Barta's rule for the t–J model on a pentagon

The bonds ⟨ij⟩ are 1–2, 1–5, 2–3, 3–4, 4–5. N electrons, at most one to a site, hop with amplitude −t and interact by Σ J(Sᵢ·Sⱼ − nᵢnⱼ/4). Does Barta's rule, that E₀ ≥ min Hψ/ψ for positive ψ, apply to the lowest level E₀ of the sector named? Enclose that level.
  (a) N = 2; t = −1; J = 4; Sᶻ = 0; even under the site swap (1 2)(3 5) and odd under ↑ ↔ ↓
  (b) N = 2; t = −1; J = 2; Sᶻ = 0; even under the site swap (1 2)(3 5) and odd under ↑ ↔ ↓
  (c) N = 2; t = −1; J = 6; Sᶻ = 0; even under the site swap (1 2)(3 5) and odd under ↑ ↔ ↓

Bounds are rounded outwards (lower ones down, upper ones up). Percentages come from the rounded numbers as printed.

(a) Label an empty site 0, and order the creation operators by site, ↑ before ↓. A symmetry relabels them, and reordering gives a sign. The amplitudes (with their weights) are ψ₁ on ↑↓000 (2), ψ₂ on ↑0↓00 (4), ψ₃ on ↑00↓0 (4), ψ₄ on ↑000↓ (4), ψ₅ on 00↑↓0 (4), ψ₆ on 00↑0↓ (2). The weight w counts the configurations that share an amplitude, up to a sign. H is symmetric for the squared norm Σ wψ², and ⟨H⟩ = Σ wψ(Hψ)/Σ wψ². Now
  (Hψ)₁ = −4ψ₁ + 2ψ₂
  (Hψ)₂ = ψ₁ + ψ₃ + ψ₄ + ψ₆
  (Hψ)₃ = ψ₂ + ψ₃ + ψ₄ + ψ₅
  (Hψ)₄ = ψ₂ + ψ₃ − 4ψ₄
  (Hψ)₅ = ψ₃ − 4ψ₅ + ψ₆
  (Hψ)₆ = 2ψ₂ + 2ψ₅
The rule needs every off-diagonal element of H to be negative or zero. Around ψ₃ → ψ₂ → ψ₄ → ψ₃ the elements are 1, 1, 1. An odd number are positive, and changing the signs of amplitudes keeps the elements' product. So they cannot all be made negative, and the rule does not apply.

For an upper bound, ψ = (12, −5, 2, 4, −9, 6) has Hψ = (−58, 24, −8, −19, 44, −28) and ⟨H⟩ = (−1392 − 480 − 64 − 304 − 1584 − 336)/(288 + 100 + 16 + 64 + 324 + 72) = −130/27 ≤ −4.8148. Yet (1, 3, 3, 1, 1, 3) goes to (2, 8, 8, 2, 2, 8), from which the rule would give the false E₀ ≥ 2.

Making every off-diagonal element negative can only lower E₀, as replacing ψ by |ψ| shows, and then the rule holds. That matrix maps (11, 6, 4, 9, 9, 6) to (−56, −30, −20, −46, −46, −30), so E₀ ≥ −46/9 ≥ −5.1112. Completing squares keeps the signs:
  ⟨ψ|H + 5|ψ⟩ = 2(ψ₁ + 2ψ₂)² + 4(ψ₂ + ψ₃ + ψ₄)² + 2(2ψ₂ + ψ₆)² + 2(ψ₅ + 2ψ₆)² + 2(2ψ₃ + ψ₅)² + 12ψ₃² ≥ 0,
so E₀ ≥ −5.

Hence −5 ≤ E₀ ≤ −4.8148, a gap of 6.6% of the trial energy's depth below the best unsymmetrized configuration (at −2). Numerically (uncertified) E₀ ≈ −4.8181, so the lower bound has 98% of the slack.

(b) Now
  (Hψ)₁ = −2ψ₁ + 2ψ₂
  (Hψ)₂ = ψ₁ + ψ₃ + ψ₄ + ψ₆
  (Hψ)₃ = ψ₂ + ψ₃ + ψ₄ + ψ₅
  (Hψ)₄ = ψ₂ + ψ₃ − 2ψ₄
  (Hψ)₅ = ψ₃ − 2ψ₅ + ψ₆
  (Hψ)₆ = 2ψ₂ + 2ψ₅
Around ψ₃ → ψ₂ → ψ₄ → ψ₃ the elements are 1, 1, 1, so again the rule does not apply.

For an upper bound, ψ = (7, −5, 2, 2, −6, 6) has Hψ = (−24, 17, −7, −7, 20, −22) and ⟨H⟩ = (−336 − 340 − 56 − 56 − 480 − 264)/(98 + 100 + 16 + 16 + 144 + 72) = −766/223 ≤ −3.4349. Yet (1, 3, 3, 1, 1, 3) goes to (4, 8, 8, 4, 4, 8), from which the rule would give the false E₀ ≥ 8/3.

With its off-diagonal elements made negative, H maps (12, 10, 6, 9, 9, 10) to (−44, −37, −22, −34, −34, −38), so E₀ ≥ −19/5 = −3.8. Better,
  ⟨ψ|H + 7/2|ψ⟩ = (1/3)(3ψ₁ + 4ψ₂)² + (2/3)(2ψ₂ + 2ψ₃ + 3ψ₄)² + (2/3)(2ψ₃ + 3ψ₅ + 2ψ₆)² + (2/27)(9ψ₂ + 2ψ₃ + 6ψ₆)² + (1/135)(−32ψ₃ + 15ψ₆)² + (646/135)ψ₃² ≥ 0,
so E₀ ≥ −7/2.

Hence −3.5 ≤ E₀ ≤ −3.4349, a gap of 2.7% of the trial energy's depth below the best unsymmetrized configuration (at −1). Numerically E₀ ≈ −3.4383, so the lower bound has 95% of the slack.

(c) Now
  (Hψ)₁ = −6ψ₁ + 2ψ₂
  (Hψ)₂ = ψ₁ + ψ₃ + ψ₄ + ψ₆
  (Hψ)₃ = ψ₂ + ψ₃ + ψ₄ + ψ₅
  (Hψ)₄ = ψ₂ + ψ₃ − 6ψ₄
  (Hψ)₅ = ψ₃ − 6ψ₅ + ψ₆
  (Hψ)₆ = 2ψ₂ + 2ψ₅
Around ψ₃ → ψ₂ → ψ₄ → ψ₃ the elements are 1, 1, 1, so again the rule does not apply.

For an upper bound, ψ = (11, −3, 1, 3, −9, 4) has Hψ = (−72, 19, −8, −20, 59, −24) and ⟨H⟩ = (−1584 − 228 − 32 − 240 − 2124 − 192)/(242 + 36 + 4 + 36 + 324 + 32) = −2200/337 ≤ −6.5281. Yet (1, 3, 3, 1, 1, 3) goes to (0, 8, 8, 0, 0, 8), from which the rule would give the false E₀ ≥ 0.

With its off-diagonal elements made negative, H maps (11, 4, 3, 9, 9, 4) to (−74, −27, −19, −61, −61, −26), so E₀ ≥ −61/9 ≥ −6.7778. Better,
  ⟨ψ|H + 20/3|ψ⟩ = (4/3)(ψ₁ + 3ψ₂)² + (2/3)(3ψ₂ + 3ψ₃ + 2ψ₄)² + (2/3)(3ψ₃ + 2ψ₅ + 3ψ₆)² + (2/33)(6ψ₂ − 9ψ₃ + 11ψ₆)² + (2/3531)(107ψ₂ + 21ψ₃)² + (4336/321)ψ₃² ≥ 0,
so E₀ ≥ −20/3.

Hence −6.6667 ≤ E₀ ≤ −6.5281, a gap of 3.9% of the trial energy's depth below the best unsymmetrized configuration (at −3). Numerically E₀ ≈ −6.5327, so the lower bound has 97% of the slack.